The one-dimensional soft-Coulomb model of He–H–H

Four electrons on a continuous line repel by w(r) = 1/√(r² + 1), in atomic units. Fixed nuclei of charges 2, 1 and 1 at x = −2.5, 0 and 2.5 attract each with v(x) = −2/√((x + 2.5)² + 1) − 1/√(x² + 1) − 1/√((x − 2.5)² + 1). E is the lowest singlet. Nuclear repulsion is not included.

Bounds, including those on v and orbital energies, are rounded outwards (lower ones down, upper ones up). Gaps come from the printed numbers.

Cutting the line at ±13 with Neumann conditions can only lower E, and v ≥ −0.331 outside. With one, two, three or four electrons out there, their repulsion dropped and the rest bounded as below, the energy is at least −4.641 − 0.331 = −4.972, −3.658 − 2 × 0.331 = −4.320, −2.141 − 3 × 0.331 = −3.134 or −4 × 0.331 = −1.324. So a lower bound for |x| < 13 holds on the whole line, up to −4.972.

At the nuclei, v(−2.5) = −2 − 1/√7.25 − 1/√26 = −2.568, v(0) = −2/√7.25 − 1 − 1/√7.25 = −2.114 and v(2.5) = −2/√26 − 1/√7.25 − 1 = −1.764. Inside the cuts, orbitals 1 to 6 have energies of at least −2.141, −1.742, −1.398, −1.070, −0.783, −0.597. Dropping w gives E ≥ −2 × 2.141 − 2 × 1.742 = −7.766.

A preliminary trial state gives E ≤ −5.12. Bazley's inequality w ≥ P[P(w + c)⁻¹P]⁻¹P − c holds for any projection P and shift c > 0. If P keeps the orbital products with energy under the cutoff −5.12 + 6c, all others stay at or above −5.12, and a finite matrix gives the bound. Projected singly, the pairs in the orbitals (1,1,2,2), even or odd under exchange, would trade means for harmonic means:
pair | number | ⟨w⟩ | 1/⟨1/(w + 0.02)⟩ − 0.02
(1,1) even | 1 | 0.701 | 0.615
(1,2) odd | 3 | 0.482 − 0.098 ≈ 0.384 | 0.336
(1,2) even | 1 | 0.482 + 0.098 ≈ 0.580 | 0.455
(2,2) even | 1 | 0.561 | 0.423
First order is about −7.766 + 0.701 + 3 × 0.384 + 0.580 + 0.561 ≈ −4.772. The cutoff −5 keeps 150 singlets and gives −5.146. The best trial state's main configurations in the first eight orbitals have these uncertified weights.
orbitals | energy | in that matrix's lowest state | in the best trial state
(1,1,2,2) | −2 × 2.141 − 2 × 1.742 = −7.766 | 0.5048 | 0.5007
(1,1,2,3) | −2 × 2.141 − 1.742 − 1.398 = −7.422 | 0.2664 | 0.2658
(1,1,2,4) | −2 × 2.141 − 1.742 − 1.070 = −7.094 | 0.1198 | 0.1205
(1,2,2,3) | −2.141 − 2 × 1.742 − 1.398 = −7.023 | 0.0512 | 0.0494
(1,1,2,5) | −2 × 2.141 − 1.742 − 0.783 = −6.807 | 0.0100 | 0.0095
(1,2,3,4) | −2.141 − 1.742 − 1.398 − 1.070 = −6.351 | 0.0080 | 0.0084
(1,1,2,6) | −2 × 2.141 − 1.742 − 0.597 = −6.621 | 0.0069 | 0.0070
all others | – | 0.0329 | 0.0387

Rayleigh–Ritz with walls at ±13 gives upper bounds, and gaps are relative to w's effect, 2.64.
c | cutoff | Neumann states | lower | upper | gap | time
0.02 | −5 | 150 | −5.146 | −5.128 | 0.68% | 80 ms
0.15 | −4.22 | 415 | −5.1370 | −5.1302 | 0.26% | 0.16 s
0.3 | −3.32 | 1057 | −5.1339 | −5.1309 | 0.11% | 0.65 s
So −5.1339 ≤ E ≤ −5.1309. Removing electrons in turn (the least spin is lowest, by Lieb–Mattis) leaves [He–H–H]⁺ in [−4.63942, −4.63859], costing 0.49148 to 0.49531, then [He–H–H]²⁺ in [−3.65756, −3.65755], costing 0.98103 to 0.98187, then [He–H–H]³⁺ in [−2.14090, −2.14089], costing 1.51665 to 1.51667.

Moving the three nuclei gives:
spacings | nuclear repulsion | that plus E
1.5, 1.5 | 3w(1.5) + 2w(3) = 2.2966 | [−3.5221, −3.5155]
2, 2 | 3w(2) + 2w(4) = 1.8267 | [−3.6196, −3.6141]
2.5, 2.5 | 3w(2.5) + 2w(5) = 1.506404 | [−3.6275, −3.6244]
3, 3 | 3w(3) + 2w(6) = 1.2775 | [−3.6135, −3.6067]
4, 4 | 3w(4) + 2w(8) = 0.9757 | [−3.5859, −3.5788]
So along this path the total has a local minimum between (2, 2) and (3, 3).